Choosing N-representability conditions beyond P, Q and G: 10 electrons in 8 orbitals of propadienone with its C1–H6 bond stretched to 1.20 Å

Propadienone (C₃H₂O, SMILES C=C=C=O, with its heavy atoms numbered from the left), with its C1–H6 bond stretched from 1.08 to 1.20 Å. It lies in the xy plane. Bond lengths in Å: C1–C2 1.32; C3–O 1.17. We keep 10 electrons in 8 atom-centred combinations of RHF/cc-pVDZ orbitals, and freeze the other 18. They are 1 = sp(O), 2 = sp(C1→H6), 3 = s(H6), 4 = pz(C3), 5 = pz(O), 6 = p(O), 7 = pz(C1), 8 = pz(C2).

H = Σ h_pq E_pq + ½ Σ (pq|rs)(E_pq E_rs − δ_qr E_ps), where E_pq = a_p†a_q + b_p†b_q, and a and b annihilate up and down electrons. Our bounds are for this finite model, defined by these rounded integrals, with h_pq = h_qp, (pq|rs) = (qp|rs) = (rs|pq) and all others zero. Repulsion integrals under 2 were replaced by their mean field. All energies are in millihartree.
h11 = −4778, h22 = −2671, h33 = −2183, h44 = −3148, h55 = −4517, h66 = −4391, h77 = −2471, h88 = −2560, h12 = −2, h16 = −1, h23 = −352, h26 = −25, h36 = 16, h45 = −127, h47 = 24, h48 = −109, h57 = −26, h58 = 4, h78 = −122
(11|11) = 887, (11|22) = 129, (11|33) = 114, (11|44) = 338, (11|55) = 750, (11|66) = 679, (11|77) = 130, (11|88) = 190, (22|22) = 792, (22|33) = 473, (22|44) = 194, (22|55) = 139, (22|66) = 148, (22|77) = 603, (22|88) = 322, (33|33) = 773, (33|44) = 159, (33|55) = 121, (33|66) = 127, (33|77) = 358, (33|88) = 227, (44|44) = 668, (44|55) = 394, (44|66) = 403, (44|77) = 196, (44|88) = 346, (55|55) = 828, (55|66) = 686, (55|77) = 140, (55|88) = 210, (66|66) = 706, (66|77) = 149, (66|88) = 227, (77|77) = 615, (77|88) = 342, (88|88) = 639
(14|14) = 5, (15|15) = 109, (16|16) = 88, (23|23) = 14, (27|27) = 63, (28|28) = 2, (37|37) = 4, (45|45) = 7, (46|46) = 5, (48|48) = 5, (56|56) = 36, (78|78) = 7
(11|16) = −2, (11|26) = −2, (11|36) = −3, (11|45) = −22, (11|48) = −9, (11|57) = 4, (11|58) = 8, (22|26) = −10, (22|45) = −3, (22|47) = 2, (22|48) = −4, (22|57) = 3, (22|58) = 2, (22|78) = −20, (33|23) = 20, (33|26) = −5, (33|36) = −3, (33|45) = −2, (33|78) = −7, (44|23) = −2, (44|26) = 7, (44|36) = 2, (44|45) = −5, (44|47) = 2, (44|48) = −10, (44|58) = −2, (44|78) = −7, (55|36) = −2, (55|45) = −12, (55|48) = −12, (55|57) = 4, (55|58) = 7, (55|78) = −2, (66|36) = −2, (66|45) = −7, (66|48) = −11, (66|57) = 2, (66|58) = 5, (66|78) = −2, (77|23) = −13, (77|26) = −6, (77|36) = 2, (77|45) = −3, (77|48) = −5, (77|57) = 3, (77|58) = 2, (77|78) = −12, (88|16) = 2, (88|23) = −7, (88|36) = 6, (88|45) = −9, (88|48) = −6, (88|58) = 8, (88|78) = −13
(12|16) = −2, (14|15) = −13, (15|18) = 3, (27|28) = −7, (27|37) = 2

How cheaply can we bound the energy E of the lowest singlet to within 0.15? The variational 2-RDM (two-electron reduced density matrix) lower bound, or bootstrap, is a semidefinite program. Its unknowns are the one- and two-body moments (expectation values), and it minimizes ⟨H⟩ under conditions that the true state meets. The moments that it finds, the minimizer, need not be those of any state. They can be taken real, and averaged over spin rotations and the changes of orbitals' signs that leave H unchanged. We start with the sum rules ⟨N⟩ = 10, ⟨E_pq N⟩ = 10⟨E_pq⟩ and ⟨S²⟩ = 0, and with ⟨O†O⟩ ≥ 0 for every O that removes two electrons (the P condition), adds two (Q) or moves one (G). At each step we try further conditions, going on to larger ones, up to a limit, if none gains much. We shortlist them by their results, and from that list keep the cheapest that meets the target, or else the cheapest that gains at least nine tenths as much as the best.

For orbital 1, say, α1 = a1†a1, β1 = b1†b1, α1′ = 1 − α1, n1 = E11, m1 = 2 − n1, q1 = n1 − 1, S1 is its spin, and z1 and s1 project on zero and single occupation. A configuration lists the number of electrons in each orbital. The upper bound comes from a trial state, here the lowest singlet eigenvector, at −22115.045. Its main configurations, with their weights rounded down, are 21111211 20.4%, 21102211 13.3%, 22011211 8.2%, 22002211 5.5%, 20211211 5.3%, 21111202 5.1%. Numbers are computed in floating point unless they are called proved. Proved bounds are rounded outwards. Unproved energies and gains can be off by 1 in their last digit, as we round them so that they add up. Working uses the printed numbers, an expectation value given without working uses the unrounded moments, and a 0 may be a small number rounded.

Step 1. P, Q and G give −22119.995, which leaves a gap of 4.950. We show a few of the moments, rounded, in units of 10⁻⁵. We mostly pick ones that differ a lot from the trial state's, or that a test below depends on.
moment | meaning | trial state | minimizer
q4q8 | excess electrons in pz(C3) times excess electrons in pz(C2) | −8943 | −9454
S2·S3 | spin correlation of sp(C1→H6) and s(H6) | −44350 | −44761
S2·S7 | spin correlation of sp(C1→H6) and pz(C1) | 1993 | 3028
S4·S7 | spin correlation of pz(C3) and pz(C1) | 383 | 1193
S4·S8 | spin correlation of pz(C3) and pz(C2) | −6962 | −8520
E84 | an electron from pz(C3) to pz(C2) | 37499 | 38268
E72² | a pair from sp(C1→H6) to pz(C1) | −928 | −1572
Against the trial state, the minimizer changes the terms of H that move no electrons by −8.00. Among the others, it saves most on moving an electron from pz(C3) to pz(C2) (−2.83).

Erdahl's T1 condition is ⟨O†O + OO†⟩ ≥ 0 for any sum O of products of three annihilators. The three-body terms cancel. T2 is like T1, but for products of a creator followed by two annihilators. The negative eigenvalues of the whole T1 matrix, over spin orbitals, add up to −12682 in those units, with most weight on products of the orbitals 237 (7%), 478 (6%), 238 (6%) and 458 (5%). Those of T2 add up to −62133, led by 7†23 (2%), 4†78 (2%), 5†78 (2%) and 7†78 (2%).

To find the numbered tests, we scan thousands of simple inequalities at the minimizer, and pick a few that it breaks, favouring short ones with a large estimated gain.

(1) This tests the amplitude for moving an electron from p(O) to s(H6) with the T2 operators u = b2†a2a3, v = b2†a2a6 and w = b7†a3a7, writing (u,v) for ⟨u†v + vu†⟩.
(u,u) = ⟨α2β2′α3 + α2′β2α3′⟩ = ⟨β2 − α2β2 + α2α3 − β2α3⟩ = 55418 − 25498 + 185 − 30026 = 79
(v,v) = ⟨α2β2′α6 + α2′β2α6′⟩ = ⟨α2 − α2β2 − α2α6′ + β2α6′⟩ = 55418 − 25498 − 220 + 155 = 29855
(w,w) = ⟨α3α7β7′ + α3′α7′β7⟩ = ⟨β7 + α3α7 − α3β7 − α7β7⟩ = 43994 + 19352 − 21449 − 9836 = 32061
(u,v) = ⟨a3†a6α2 − a3†a6β2⟩ = −3145 − (−1853) = −1292
(u,w) = ⟨a2†b7†b2a7⟩ = −2019
(v,w) = 0
For O = 19u + v + w, (O,O) = 361(79) + 29855 + 32061 + 38(−1292) + 38(−2019) + 2(0) = −35383, which is impossible. The trial state gives 17645. Mixing in 35383/53028 ≈ 67% of the trial state would repair it, so alone it can close at most that much of the gap.

(2) X = α4 + α7 + α8 − 1 takes integer values, so X(X − 1) ≥ 0.
⟨½X(X − 1)⟩ = ⟨1 − α4 − α7 − α8 + α4α7 + α4α8 + α7α8⟩ = 100000 − 37751 − 43994 − 49990 + 17136 + 13667 + 866 = −66, which is impossible. The trial state gives 45.

T2′ extends T2 by letting each of its two squares add its own single annihilators, on any of the same orbitals, to O. Braces limit O to some orbitals. Three sets in braces give the orbitals for each of O's three factors. Doublet or quartet limits O to that spin. We can ask that a few orbitals have a positive reduced density matrix, with only the electron numbers and spins that the other orbitals can complete. Its higher moments are new unknowns, shared with any other condition on those orbitals.
A condition's cost is its number of Lagrange multipliers: one for an equation or inequality, and r(r + 1)/2 for each spin block with r rows, which makes 6304 for P, Q and G. Its least eigenvalue is that of its matrix at the current minimizer, in the moments' units, with a row for each distinct product of operators. Its gain is the rise in the bound when we add it and solve again. A density matrix has a row for each allowed state. Higher moments are chosen to make the least eigenvalue as large as possible, even where kept conditions share them.
To search for good orbitals for a type of condition, we estimate the gains of many choices, solve with up to three of the most promising, and list the best. Other candidates may just take the orbitals of a numbered test. In all we solve with 12 conditions, and list 8.
condition | cost | least eigenvalue | gain
(1) alone | 1 | – | 0.260
(2) for every choice of orbitals | 56 | – | 0.098
T2′ on {1,4} | 81 | −0.09 | 0.000
density matrix of {4,7,8} | 105 | −23 | 0.858
T1 on {7,8}{3,7,8}{2,3,4,8} | 328 | −300 | 1.089
density matrices of {2,3,7}, {2,3,8}, {4,5,8} and {4,7,8} | 420 | −25 | 2.129
T2 on {4,5,8} | 423 | −219 | 0.505
quartet T2 on {4,5,7,8}†{2,5,7,8}{4,5,7,8} | 820 | −455 | 1.695
We keep the density matrices of {2,3,7}, {2,3,8}, {4,5,8} and {4,7,8}, and the gap falls to 2.821.

Step 2.
moment | meaning | trial state | minimizer
s3 | s(H6) singly occupied | 59529 | 59770
S2·S7 | spin correlation of sp(C1→H6) and pz(C1) | 1993 | 2782
S3·S7 | spin correlation of s(H6) and pz(C1) | −2133 | −3037
S4·S8 | spin correlation of pz(C3) and pz(C2) | −6962 | −7513
E84 | an electron from pz(C3) to pz(C2) | 37499 | 37945

The negative eigenvalues of T1 add up to −8336, led by 237 (8%), 578 (6%), 458 (6%) and 238 (5%). Those of T2 add up to −33838, led by 7†23 (3%), 8†23 (2%), 3†78 (2%) and 7†78 (2%).

(3) X = β4 + β5 + β8 − α1′ − 1 takes integer values, so X(X − 1) ≥ 0.
⟨½X(X − 1)⟩ = ⟨1 + 2 α1′ − β4 − β5 − β8 − α1′β4 − α1′β5 − α1′β8 + β4β5 + β4β8 + β5β8⟩ = 100000 + 2(45) − 37539 − 68514 − 49931 − 44 − 45 − 19 + 6912 + 13942 + 35130 = −18, which is impossible. The trial state gives 3.8. So alone it can close at most 18/21.8 ≈ 83% of the gap.

(4) X = m6 − q2 − q3, or 4 less the electrons in sp(C1→H6), s(H6) and p(O), takes integer values, so X² ≥ X.
⟨X⟩ = ⟨m6 − q2 − q3⟩ = 534 − 10583 − (−10522) = 473
⟨X²⟩ = ⟨2 + m6 − s2 − s3 + 2 z6 + 2 q2q3 − 2 q2m6 − 2 q3m6⟩ = 200000 + 534 − 59599 − 59770 + 2(19) + 2(−40026) − 2(292) − 2(148) = 271
⟨½X(X − 1)⟩ = ½(271) − ½(473) = −101, which is impossible. The trial state gives 38. So alone it can close at most 101/139 ≈ 73% of the gap.

A triangle inequality says that the probabilities of an occupation pattern on three spin orbitals and of its opposite have a nonnegative sum.
We solve with 15 conditions, and list 11.
condition | cost | least eigenvalue | gain
(3) alone | 1 | – | 0.028
(4) alone | 1 | – | 0.042
density matrix of {2,3,6} | 105 | −4.3 | 0.814
density matrices of {1,2,4}, {1,4,6}, {2,3,6} and {4,5,7} | 420 | −5.9 | 0.843
T2 on {2,3,6} | 423 | −2.6 | 0.001
T2′ on {2,3,6} | 606 | −16 | 0.014
quartet T2 on {4,5,7,8}†{2,5,7,8}{4,5,7,8} | 820 | −283 | 0.669
density matrix of {1,4,5,8} | 902 | −0.48 | 0.069
all triangle inequalities | 1120 | −17 | 0.020
quartet T2 on {3,4,5,7,8} | 1275 | −287 | 0.827
T1 on {7,8}{2,3,4,5,7}{2,3,4,5,8} | 1411 | −302 | 0.929
We keep the density matrices of {1,2,4}, {1,4,6}, {2,3,6} and {4,5,7}, and the gap falls to 1.978.

Step 3.
moment | meaning | trial state | minimizer
q2q7 | excess electrons in sp(C1→H6) times excess electrons in pz(C1) | −3787 | −4316
S2·S7 | spin correlation of sp(C1→H6) and pz(C1) | 1993 | 2473
S3·S7 | spin correlation of s(H6) and pz(C1) | −2133 | −2661
E84 | an electron from pz(C3) to pz(C2) | 37499 | 37807
E72² | a pair from sp(C1→H6) to pz(C1) | −928 | −1554

The negative eigenvalues of T1 add up to −7738, led by 237 (9%), 458 (7%), 578 (6%) and 478 (6%). Those of T2 add up to −29194, led by 7†23 (3%), 7†78 (2%), 8†78 (2%) and 8†23 (2%).

(5) X = α2 + α3 + α7 − α6′ − 1 takes integer values, so X(X − 1) ≥ 0.
⟨½X(X − 1)⟩ = ⟨1 − α2 − α3 + 2 α6′ − α7 + α2α3 − α2α6′ + α2α7 − α3α6′ + α3α7 − α6′α7⟩ = 100000 − 55355 − 44764 + 2(234) − 44202 + 262 − 220 + 24524 − 219 + 19576 − 87 = −17, which is impossible. The trial state gives 3.8.

We solve with 11 conditions, and list 7.
condition | cost | least eigenvalue | gain
T2′ on {1,3} | 81 | −0.04 | 0.000
density matrices of {1,2,3}, {1,2,7}, {1,3,7} and {1,4,7} | 420 | −0.08 | 0.001
T2 on {1,2,3} | 423 | −0.55 | 0.000
density matrix of {2,3,6,7} | 902 | −0.85 | 0.271
all triangle inequalities | 1120 | 0 | 0.000
quartet T2 on {2,3,4,7,8}†{2,5,7,8}{4,5,7,8} | 1275 | −247 | 0.672
T1 on {2,7,8}{3,4,8}{2,3,4,6,8} | 1446 | −239 | 0.641
We keep quartet T2 on {2,3,4,7,8}†{2,5,7,8}{4,5,7,8}, and the gap falls to 1.306.

Step 4. The unit is now 10⁻⁴.
moment | meaning | trial state | minimizer
S2·S5 | spin correlation of sp(C1→H6) and pz(O) | −41 | −69
S3·S4 | spin correlation of s(H6) and pz(C3) | −3 | −20
S3·S5 | spin correlation of s(H6) and pz(O) | 38 | 65
E26 | an electron from p(O) to sp(C1→H6) | 523 | 556
E84 | an electron from pz(C3) to pz(C2) | 3750 | 3778
Against the trial state, the minimizer changes the terms of H that move no electrons by −1.57. Among the others, it saves most on moving an electron from pz(C3) to pz(C2) (−1.05), then an electron from p(O) to sp(C1→H6) (−0.33).

The negative eigenvalues of T1 add up to −473, led by 237 (9%), 238 (8%), 457 (6%) and 235 (5%). Those of T2 add up to −1962, led by 7†23 (3%), 2†37 (3%), 8†37 (3%) and 7†28 (2%).

Occupation probabilities are only the diagonal of a density matrix: each pattern of up and down electrons on the orbitals gets a nonnegative probability.
We solve with 18 conditions, and list 10.
condition | cost | least eigenvalue | gain
occupation probabilities of {1,2,3} | 36 | 0 | 0.000
T2′ on {1,3} | 81 | −0.02 | 0.000
density matrices of {1,2,3}, {1,2,7}, {1,3,6} and {1,3,7} | 420 | −0.01 | 0.001
T2 on {1,2,3} | 423 | −0.08 | 0.000
density matrix of {4,5,7,8} | 902 | −0.31 | 0.265
quartet T2 on {2,3,4,6,7,8}†{2,3,6}{3,6,7,8} | 1485 | −10 | 0.036
T1 on {2,3}{3,4,6,7}{3,5,7,8} | 1506 | −12 | 0.155
density matrices of {2,4,7,8} and {4,5,7,8} | 1804 | −0.31 | 0.508
T1 on {1,4,5,6,7,8} | 2695 | −12 | 0.174
T2 on {2,5,7,8}†{2,3}{2,5,6,7,8} | 3592 | −15 | 0.050
We keep the density matrices of {2,4,7,8} and {4,5,7,8}, and the gap falls to 0.798.

Step 5.
moment | meaning | trial state | minimizer
S2·S4 | spin correlation of sp(C1→H6) and pz(C3) | 3 | 53
S2·S5 | spin correlation of sp(C1→H6) and pz(O) | −41 | −103
S3·S4 | spin correlation of s(H6) and pz(C3) | −3 | −54
E26 | an electron from p(O) to sp(C1→H6) | 523 | 557
E84 | an electron from pz(C3) to pz(C2) | 3750 | 3771

The negative eigenvalues of T1 add up to −312, led by 377 (7%), 237 (7%), 238 (6%) and 235 (5%). Those of T2 add up to −1611, led by 8†37 (4%), 7†28 (4%), 2†23 (3%) and 3†23 (3%).

We solve with 11 conditions, and list 7.
condition | cost | least eigenvalue | gain
T2′ on {1,2,3} | 606 | −0.08 | 0.000
density matrix of {4,5,7,8} | 902 | 0 | 0.000
T2 on {2,3,7,8} | 2380 | −6.5 | 0.008
quartet T2 on {1,2,3,4,6,8}†{2,3,4,7}{3,4,6,7,8} | 3570 | −14 | 0.051
T1 on {3,5,7,8}{2,4,5,7,8}{2,3,5,6,7,8} | 5155 | −29 | 0.269
T1 on {1,2,4,5,6,7,8} | 6958 | −2.8 | 0.114
quartet T2 on {2,3,4,6,7,8}†{2,4,5,6,7,8}{3,4,5,6,7,8} | 8001 | −22 | 0.100
The last addition has cut the gain of the density matrix of {4,5,7,8} from 0.265 to 0.000. We keep T1 on {3,5,7,8}{2,4,5,7,8}{2,3,5,6,7,8}, and the gap falls to 0.529.

Step 6.
moment | meaning | trial state | minimizer
m6 | holes in p(O) | 34 | 43
S2·S5 | spin correlation of sp(C1→H6) and pz(O) | −41 | −52
S3·S5 | spin correlation of s(H6) and pz(O) | 38 | 47
E26 | an electron from p(O) to sp(C1→H6) | 523 | 553
E84 | an electron from pz(C3) to pz(C2) | 3750 | 3760

The negative eigenvalues of T1 add up to −27, led by 445 (12%), 237 (11%), 238 (9%) and 455 (7%). Those of T2 add up to −272, led by 3†23 (3%), 2†23 (3%), 5†45 (2%) and 4†45 (2%).

condition | cost | least eigenvalue | gain
density matrices of {1,2,7}, {1,3,7}, {1,6,7} and {1,7,8} | 420 | −0.03 | 0.001
T1 on {3,4,5,7,8}{2,3,5,6,7,8}{2,4,5,6,7,8} | 6735 | −2.2 | 0.023
T1 on {1,2,4,5,6,7,8} | 6958 | −2.4 | 0.072
quartet T2 on {2,3,4,6,7,8}†{2,4,5,6,7,8}{3,4,5,6,7,8} | 8001 | −1.7 | 0.018
T2 on {4,5,6,7,8} | 9150 | −0.38 | 0.005
all of T1 | 15792 | −2.7 | 0.118
T2 on {2,3,4,5,7,8}†{2,3,4,5,7}{3,4,5,7,8} | 25005 | −2.4 | 0.072
T2 on {2,4,5,6,7,8} | 27531 | −2.5 | 0.051
We keep all of T1, and the gap falls to 0.411.

In one more step we solve with 5 conditions, but the one that we would keep narrows the gap by only 9%. We stop without it.

These six additions cost 24866, and fall short of the target. Leaving out each addition in turn would lose 0.015, 0.004, 0.000, 0.345, 0.000 and 0.118. For comparison, P, Q and G would leave 0.938 with all of T1 at a cost of 15792, or 0.070 with all of T2′ at a cost of 164856.

For the conditions that we kept, the Lagrange multipliers write H as a constant plus terms with nonnegative expectation values (a sum-of-squares certificate, too long to print). Rounding them and the trial state, checking in exact arithmetic and rounding the result outwards proves −22115.457 ≤ E ≤ −22115.045.
Evaluating the certificate in the trial state shows where the remaining gap is, rounded so as to add up: 0.004 in P, 0.042 in Q, 0.168 in G, 0.007 in the density matrices of {2,3,7}, {2,3,8}, {4,5,8} and {4,7,8}, 0.003 in the density matrices of {1,2,4}, {1,4,6}, {2,3,6} and {4,5,7}, 0.067 in the density matrices of {2,4,7,8} and {4,5,7,8} and 0.120 in all of T1. The other conditions have under 0.001 each.